Barta's bound for the XXZ model on a 14-site fragment of the body-centred cubic lattice

For 14 spins 1/2, H = Σ (SᵢˣSⱼˣ + SᵢʸSⱼʸ + 0.5 SᵢᶻSⱼᶻ) over 21 bonds: 1–3, 1–4, 1–5, 2–3, 2–5, 3–6, 3–7, 4–7, 5–7, 6–8, 7–8, 7–9, 8–10, 8–11, 8–12, 9–12, 10–13, 10–14, 11–14, 12–13, 12–14. Bound the lowest energy E with total Sᶻ = 0, and the step from E to the lowest energy with Sᶻ = 1.

Bounds are rounded outwards (lower ones down, upper ones up) unless marked “about”, and the stars' minima are rounded down. Errors and the step's range come from the printed bounds.

Rotating the sublattice {1,2,6,7,10,11,12} by π about z (Marshall) makes every exchange element −1/2, so E ≥ min Hψ/ψ for any ψ > 0 on the 3432 configurations with 7 spins down. If a counts antiparallel bonds, ψ = 1 has Hψ/ψ = 2.625 − 0.75a. As a is at most 21 and averages 21×2×7×7/(14×13) = 147/13, −13.125 ≤ E ≤ −5.855.

Take ψ = tᵃ with t = 1.17. Exchanging an antiparallel bond's spins adds −½t^(the change in a) to the diagonal energy. The worst configuration at each a:
a | configurations | down spins of the worst | Hψ/ψ
21 | 2 | {1,2,6,7,10,11,12} | −2.625 − ½(4t⁻³ + 6t⁻⁴ + 6t⁻⁵ + 2t⁻⁶ + 2t⁻⁷ + t⁻⁸) ≥ −7.709
18 | 12 | {3,4,5,6,10,11,12} | −1.875 − ½(3t⁻¹ + 3t⁻² + 6t⁻³ + 4t⁻⁴ + 2t⁻⁵) ≥ −7.650
17 | 42 | {3,4,5,7,10,11,12} | −1.625 − ½(t + 2 + 2t⁻¹ + 2t⁻² + 4t⁻³ + 4t⁻⁴ + 2t⁻⁵) ≥ −7.568
16 | 56 | {2,4,5,6,10,11,12} | −1.375 − ½(2t² + t + 2 + t⁻¹ + t⁻² + 4t⁻³ + 3t⁻⁴ + 2t⁻⁵) ≥ −7.627
15 | 100 | {1,5,6,9,10,11,12} | −1.125 − ½(t³ + t² + 3t + 1 + t⁻² + 6t⁻³ + 2t⁻⁴) ≥ −7.638
14 | 240 | {1,2,7…11} | −0.875 − ½(2t³ + t² + 2t + 1 + 2t⁻¹ + 2t⁻² + 3t⁻³ + t⁻⁴) ≥ −7.620
13 | 434 | {2,3,4,7,8,10,12} | −0.625 − ½(t³ + t² + 5t + 2 + 2t⁻¹ + 2t⁻²) ≥ −7.621
12 | 620 | {1,3,7…11} | −0.375 − ½(t³ + 3t² + 4t + 3 + t⁻¹) ≥ −7.497
11 | 740 | {1,5,6,8,11,12,13} | −0.125 − ½(t⁴ + 4t² + 6t) ≥ −7.310
10 | 584 | {2,5,7…11} | 0.125 − ½(t⁴ + 4t³ + 2t² + 2t + 1) ≥ −7.055
9 | 346 | {2,5,7,8,9,11,12} | 0.375 − ½(2t⁴ + 3t³ + 2t² + 2t) ≥ −6.441
8 | 164 | {2,3,6,7,8,9,11} | 0.625 − ½(t⁵ + t⁴ + 3t³ + 2t² + t) ≥ −5.765
7 | 60 | {1,3,4,6,7,8,11} | 0.875 − ½(t⁵ + 2t⁴ + 2t³ + 2t²) ≥ −5.066
6 | 20 | {2…7,9} | 1.125 − ½(t⁶ + t⁴ + t³ + t + 1 + t⁻¹) ≥ −3.408
5 | 8 | {1,3…7,9} | 1.375 − ½(t⁶ + t⁴ + t³ + t² + t) ≥ −2.915
3 | 4 | {1…5,7,9} | 1.875 − ½(t⁸ + 2t⁴) ≥ −1.755
So E ≥ −7.709. Raising t worsens the row a = 13, and lowering it a = 21. Numerically, those values of a hold 17% and 3.1% of the true state's weight.

For comparison, a star of d bonds with Sᶻ = m has its lowest level at −Δ/4 − ½√((d+1)²/4 + (Δ² − 1)m²) if |m| ≤ (d − 1)/2, where Δ = 0.5 is the zz coupling. Its polarized states, at Δd/4, lie higher. H is the sum of the stars of 2, 3, 4 and 5 bonds around {1,2,6,7,10,11,12}, with the minima −0.125 − ½√(1.5² − 0.75×0.5²), −0.125 − 4/4, −0.125 − ½√(2.5² − 0.75×0.5²) and −0.125 − 6/4, so E ≥ −3×0.844 − 2×1.125 − 1.357 − 1.625 = −7.764.

The eigenvector certifies −6.85810 ≤ E ≤ −6.85809. Barta's and Rayleigh's bounds, each optimized, with parameters counted after symmetry and errors relative to that upper end:
  tᵃ (1 parameter): −7.635 (11%) and −6.630 (3.3%)
  a factor per bond (11 parameters): −7.380 (7.6%) and −6.719 (2.0%)
  + pairs at distance 2 (26 parameters, 0.3 s): −7.136 (4.1%) and −6.814 (0.64%)
  + all pairs (42 parameters, 0.4 s): −7.073 (3.1%) and −6.8491 (0.13%)
Rayleigh's best t is about 1.238, and at its unrounded value Barta's bound is about −8.2.

With 6 spins down, such functions give [−6.924, −6.64]. So by them alone the step lies between −6.924 + 6.8491 = −0.0749 and −6.64 + 7.073 = 0.433, which doesn't even show its sign. That sector's eigenvector certifies [−6.65731, −6.65730], and the two eigenvectors narrow the difference to [0.20078, 0.2008].